Closed walks for free fermions on an infinite two-leg ladder

Each site has one fermion mode, and the number of particles is free. H is the sum of h over all shifts of the site numbers by multiples of 2. Enclose the ground-state energy per cell, e₀, for
  (a) h = (−c₁†c₂ − c₁†c₃ − c₂†c₄ + h.c.) + c₁†c₁ + c₂†c₂
  (b) h = (−c₁†c₂ − c₁†c₃ − c₂†c₄ + h.c.) + 2c₁†c₁ + 2c₂†c₂
  (c) h = (−2c₁†c₂ − c₁†c₃ − c₂†c₄ + h.c.)

Bounds, including intermediate ones, are rounded outwards (lower ones down, upper ones up). Percentages come from the rounded numbers as printed.

(a) Let T be the one-particle matrix, with traces per cell. Filling its negative levels gives e₀ = (tr T − S)/2, with S = tr |T|. S is bounded through the traces of powers of T, which are sums over closed walks. Here tr T = 2. Applied to each site's unit vector, T, T² and T³ give the nonzero amplitudes (with × marking repeats)
  site 1 (and 2, in another order): {−1 ×3, 1}, {−2 ×3, 1 ×2, 2 ×2, 4}, {−10, −9 ×2, −3 ×2, −1 ×2, 3 ×2, 6 ×2, 10}
Their squared norms add up to tr T² = 2·4 = 8, tr T⁴ = 2·38 = 76 and tr T⁶ = 2·472 = 944. By Hölder's inequality, √((tr T²)³/tr T⁴) ≤ S ≤ √(n tr T²) for n sites. That is √(8³/76) ≤ S ≤ √(2·8), or 2.5955 ≤ S ≤ 4.

By the rows' sums of absolute values, every level has a size x between 0 and 4. Sum over the levels a polynomial that is nonnegative there, and whose only odd power is x:
  (2x − 3)²(4 − x)(x + 7) = −4x⁴ + 139x² − 363x + 252, so S ≤ (−4·76 + 139·8 + 252·2)/363 = 1312/363 ≤ 3.6144
  (x² − 5x + 5)²(x² + 10x + 30) = x⁶ − 35x⁴ + 575x² − 1250x + 750, so S ≤ (944 − 35·76 + 575·8 + 750·2)/1250 = 3.5072
  x(2x − 5)²(4 − x)(36x² + 324x + 845) = −144x⁶ + 4504x⁴ − 56325x² + 84500x, so S ≥ (144·944 − 4504·76 + 56325·8)/84500 ≥ 2.8903
Finally, e₀ = (2 − S)/2.

Hence −0.7536 ≤ e₀ ≤ −0.4451, a gap of 21% of the upper bound's depth below the spectrum's mean (at 1). A grid of wavevectors gives −0.637 (uncertified).

(b) Here tr T = 4. Applied to each site's unit vector, T, T² and T³ give the nonzero amplitudes
  site 1 (and 2): {−1 ×3, 2}, {−4 ×3, 1 ×2, 2 ×2, 7}, {−19, −18 ×2, −3 ×2, −1 ×2, 6 ×2, 12 ×2, 26}
So tr T² = 2·7 = 14, tr T⁴ = 2·107 = 214 and tr T⁶ = 2·2065 = 4130. By Hölder's inequality, √(14³/214) ≤ S ≤ √(2·14), or 3.5808 ≤ S ≤ 5.2916.

Now x ≤ 5:
  (x − 2)²(5 − x)(x + 9) = −x⁴ + 57x² − 196x + 180, so S ≤ (−214 + 57·14 + 180·2)/196 = 236/49 ≤ 4.8164
  (x² − 6x + 7)²(x² + 12x + 43) = x⁶ − 51x⁴ + 1191x² − 3024x + 2107, so S ≤ (4130 − 51·214 + 1191·14 + 2107·2)/3024 = 1763/378 ≤ 4.6641
  x(x − 3)²(5 − x)(11x² + 121x + 384) = −11x⁶ + 518x⁴ − 9531x² + 17280x, so S ≥ (11·4130 − 518·214 + 9531·14)/17280 ≥ 3.9358
Finally, e₀ = (4 − S)/2.

Hence −0.3321 ≤ e₀ ≤ 0.0321, a gap of 19% of the upper bound's depth below the spectrum's mean (at 2). A grid of wavevectors gives −0.218.

(c) Here tr T = 0. Applied to each site's unit vector, T, T² and T³ give the nonzero amplitudes
  site 1 (and 2): {−2, −1 ×2}, {1 ×2, 4 ×2, 6}, {−20, −15 ×2, −6 ×2, −1 ×2}
So tr T² = 2·6 = 12, tr T⁴ = 2·70 = 140 and tr T⁶ = 2·924 = 1848. By Hölder's inequality, √(12³/140) ≤ S ≤ √(2·12), or 3.5132 ≤ S ≤ 4.8990.

Now x ≤ 4:
  (2x − 3)²(4 − x)(x + 7) = −4x⁴ + 139x² − 363x + 252, so S ≤ (−4·140 + 139·12 + 252·2)/363 = 1612/363 ≤ 4.4408
  (x² − 5x + 5)²(x² + 10x + 30) = x⁶ − 35x⁴ + 575x² − 1250x + 750, so S ≤ (1848 − 35·140 + 575·12 + 750·2)/1250 = 4.2784
  x(x − 3)²(4 − x)(5x² + 50x + 147) = −5x⁶ + 188x⁴ − 3051x² + 5292x, so S ≥ (5·1848 − 188·140 + 3051·12)/5292 = 4883/1323 ≥ 3.6908
Finally, e₀ = −S/2.

Hence −2.1392 ≤ e₀ ≤ −1.8454, a gap of 16% of the upper bound's depth below the spectrum's mean (at 0). A grid of wavevectors gives −2.000.